Charge transfer with three strictly correlated electrons on 9 sites of a simple cubic lattice

A finite lattice model has three electrons, at most one per site. The sites are A (1,0,0), B (0,0,1), C (2,0,1), D (4,0,0), E (4,1,0), F (4,0,1), G (4,1,1), H (5,1,1), J (4,2,1). The screened pair energy 200 exp(−r/2)/r is rounded to w = 121, 70, 49, 37, 29, 24, 17, 15, 13, 11, 8, 7, 6, 6, 5, 3 at squared distances r² = 1, 2, 3, 4, 5, 6, 8, 9, 10, 11, 14, 16, 17, 18, 20, 26. For 0 ≤ x ≤ 0.5 the mean occupations are ρ = A 0.1 + x, B x, C 0.4, D 0.4, E 0.4, F 0.5 − x, G 0.6 − x, H 0.3, J 0.3. A plan is a mixture of configurations (lists of occupied sites) with these means, and V(x) is the least mean repulsion of any plan.

The pair energies are
   B  C  D   E   F   G   H   J
A 70 70 15  13  13  11   6   8
B    37  6   6   7   6   3   5
C       29  24  37  29  13  17
D          121 121  70  49  29
E               70 121  70  70
F                  121  70  37
G                      121 121
H                           70

Lower bounds. For a potential u on the sites, let c be the least of repulsion minus summed u over the 84 configurations. Averaging over a plan gives V(x) ≥ c + Σ u_i ρ_i(x), a line of slope u_A + u_B − u_F − u_G. Each u below is optimal at the stated x, and a configuration that attains c is in brackets.
1. At x = 0, u = (14, 0, 46, 123, 158, 172, 237, 158, 125) has c = 96 − 374 = −278 (ADG) and Σuρ = 445.3 − 395x, so V ≥ 167.3 − 395x.
2. At x = 0.5, u = (23, 11, 8, 13, 32, 19, 37, 18, 0) has c = 87 − 71 = 16 (ABG) and Σuρ = 60.6 − 22x, so V ≥ 76.6 − 22x.
3. Lines 1 and 2 cross at x ≈ 0.24, where u = (14, 0, 46, 97, 133, 112, 148, 91, 95) has c = 96 − 259 = −163 (ADG) and Σuρ = 312.4 − 246x, so V ≥ 149.4 − 246x.
4. Lines 1 and 3 cross at x ≈ 0.12, where u = (14, 0, 46, 97, 133, 146, 189, 132, 102) has c = 96 − 300 = −204 (ADG) and Σuρ = 368.4 − 321x, so V ≥ 164.4 − 321x.
5. Lines 2 and 3 cross at x ≈ 0.33, where u = (13, 0, 31, 41, 60, 47, 65, 40, 22) has c = 70 − 94 = −24 (ADH) and Σuρ = 135.2 − 99x, so V ≥ 111.2 − 99x.
6. Lines 1 and 4 cross at x ≈ 0.04, where u = (14, 0, 46, 101, 136, 150, 193, 136, 103) has c = 96 − 308 = −212 (ADG) and Σuρ = 377.1 − 329x, so V ≥ 165.1 − 329x.
7. Lines 3 and 5 cross at x ≈ 0.26, where u = (14, 0, 37, 47, 83, 53, 89, 41, 45) has c = 96 − 150 = −54 (ADG) and Σuρ = 173.9 − 128x, so V ≥ 119.9 − 128x.
8. Lines 2 and 5 cross at x ≈ 0.45, where u = (12, 0, 30, 40, 59, 46, 64, 40, 22) has c = 70 − 92 = −22 (ADH) and Σuρ = 132.8 − 98x, so V ≥ 110.8 − 98x.
9. Lines 4 and 6 cross at x ≈ 0.09, where u = (14, 0, 46, 100, 136, 149, 192, 135, 102) has c = 96 − 306 = −210 (ADG) and Σuρ = 375 − 327x, so V ≥ 165 − 327x.

Upper bounds. At both ends, and wherever the highest line changes, a plan attains it:
x = 0: 0.3 CDG + 0.3 EFJ + 0.1 AFG + 0.1 CGH + 0.1 DGH + 0.1 EFH costs 0.3·128 + 0.3·177 + 0.1·145 + 0.1·163 + 0.1·240 + 0.1·210 = 167.3.
Lines 1 and 6, x = 2.2/66 = 1/30: 4/15 CDG + 4/15 EFJ + 2/15 CGH + 2/15 EFH + 0.1 ADG + 1/30 AFG + 1/30 BDG + 1/30 FHJ costs (4/15)·128 + (4/15)·177 + (2/15)·163 + (2/15)·210 + 0.1·96 + (1/30)·145 + (1/30)·82 + (1/30)·177 = 2312/15.
Lines 6 and 9, x = 0.1/2 = 0.05: 0.3 EFJ + 0.2 CDG + 0.15 ADG + 0.15 CGH + 0.1 EFH + 0.05 BDG + 0.05 CFH costs 0.3·177 + 0.2·128 + 0.15·96 + 0.15·163 + 0.1·210 + 0.05·82 + 0.05·120 = 148.65.
Lines 9 and 4, x = 0.6/6 = 0.1: 0.3 EFJ + 0.2 ADG + 0.1 BDG + 0.1 CDG + 0.1 CEH + 0.1 CFH + 0.1 CGH costs 0.3·177 + 0.2·96 + 0.1·82 + 0.1·128 + 0.1·107 + 0.1·120 + 0.1·163 = 132.3.
Lines 4 and 3, x = 15/75 = 0.2: 0.3 CEH + 0.2 AFJ + 0.2 BDG + 0.1 ADG + 0.1 CDG + 0.1 EFJ costs 0.3·107 + 0.2·58 + 0.2·82 + 0.1·96 + 0.1·128 + 0.1·177 = 100.2.
Lines 3 and 7, x = 29.5/118 = 0.25: 0.3 CEH + 0.25 BDG + 0.2 AFJ + 0.1 ADG + 0.05 AEF + 0.05 CDJ + 0.05 CEJ costs 0.3·107 + 0.25·82 + 0.2·58 + 0.1·96 + 0.05·96 + 0.05·75 + 0.05·111 = 87.9.
Lines 7 and 5, x = 8.7/29 = 0.3: 0.3 CEH + 0.2 ADJ + 0.2 BDG + 0.1 AEF + 0.1 AFJ + 0.1 BCG costs 0.3·107 + 0.2·52 + 0.2·82 + 0.1·96 + 0.1·58 + 0.1·72 = 81.5.
Lines 5 and 8, x = 0.4: 0.3 ADJ + 0.2 BCG + 0.1 ADH + 0.1 AEH + 0.1 BCE + 0.1 BEF + 0.1 CEH costs 0.3·52 + 0.2·72 + 0.1·70 + 0.1·89 + 0.1·67 + 0.1·83 + 0.1·107 = 71.6.
Lines 8 and 2, x = 34.2/76 = 0.45: 0.25 BCE + 0.2 ADJ + 0.15 ADH + 0.15 AEH + 0.15 BCG + 0.05 AFJ + 0.05 BDJ costs 0.25·67 + 0.2·52 + 0.15·70 + 0.15·89 + 0.15·72 + 0.05·58 + 0.05·40 = 66.7.
x = 0.5: 0.3 ADJ + 0.3 BCE + 0.1 ABG + 0.1 ADH + 0.1 AEH + 0.1 BCH costs 0.3·52 + 0.3·67 + 0.1·87 + 0.1·70 + 0.1·89 + 0.1·53 = 65.6.
Mixing neighbouring plans attains it in between, so V is exact throughout. Its greatest sag below its end-to-end chord is 28.55, and relative to that the largest gap was 64% with 2 lines, 34% with 3 or 4, 4.1% with 5 or 6 and 0.26% with 7 or 8.

At a kink two potentials are optimal, so their difference stops a combination of counts n from fluctuating:
x | slope | in every optimal plan
1/30 | −395 → −329 | n(ABC) − n(G) = 0
0.05 | −329 → −327 | n(ABCE) = 1
0.1 | −327 → −321 | n(ABCJ) = 1
0.2 | −321 → −246 | 41n(GH) + 34n(F) + 7n(J) = 41, and also n(DFH) = 1
0.25 | −246 → −128 | 50n(AB) + 41n(C) − 9n(FG) = 41, and also n(ABC) = 1
0.3 | −128 → −99 | 6n(B) + 5n(AH) − 17n(EJ) − 18n(G) = −12, and also n(ABH) = 1
0.4 | −99 → −98 | n(BHJ) = 1
0.45 | −98 → −22 | 38n(AB) + 5n(CHJ) = 43
For any bias b between −246 and −128, V(x) − bx is least at x = 0.25.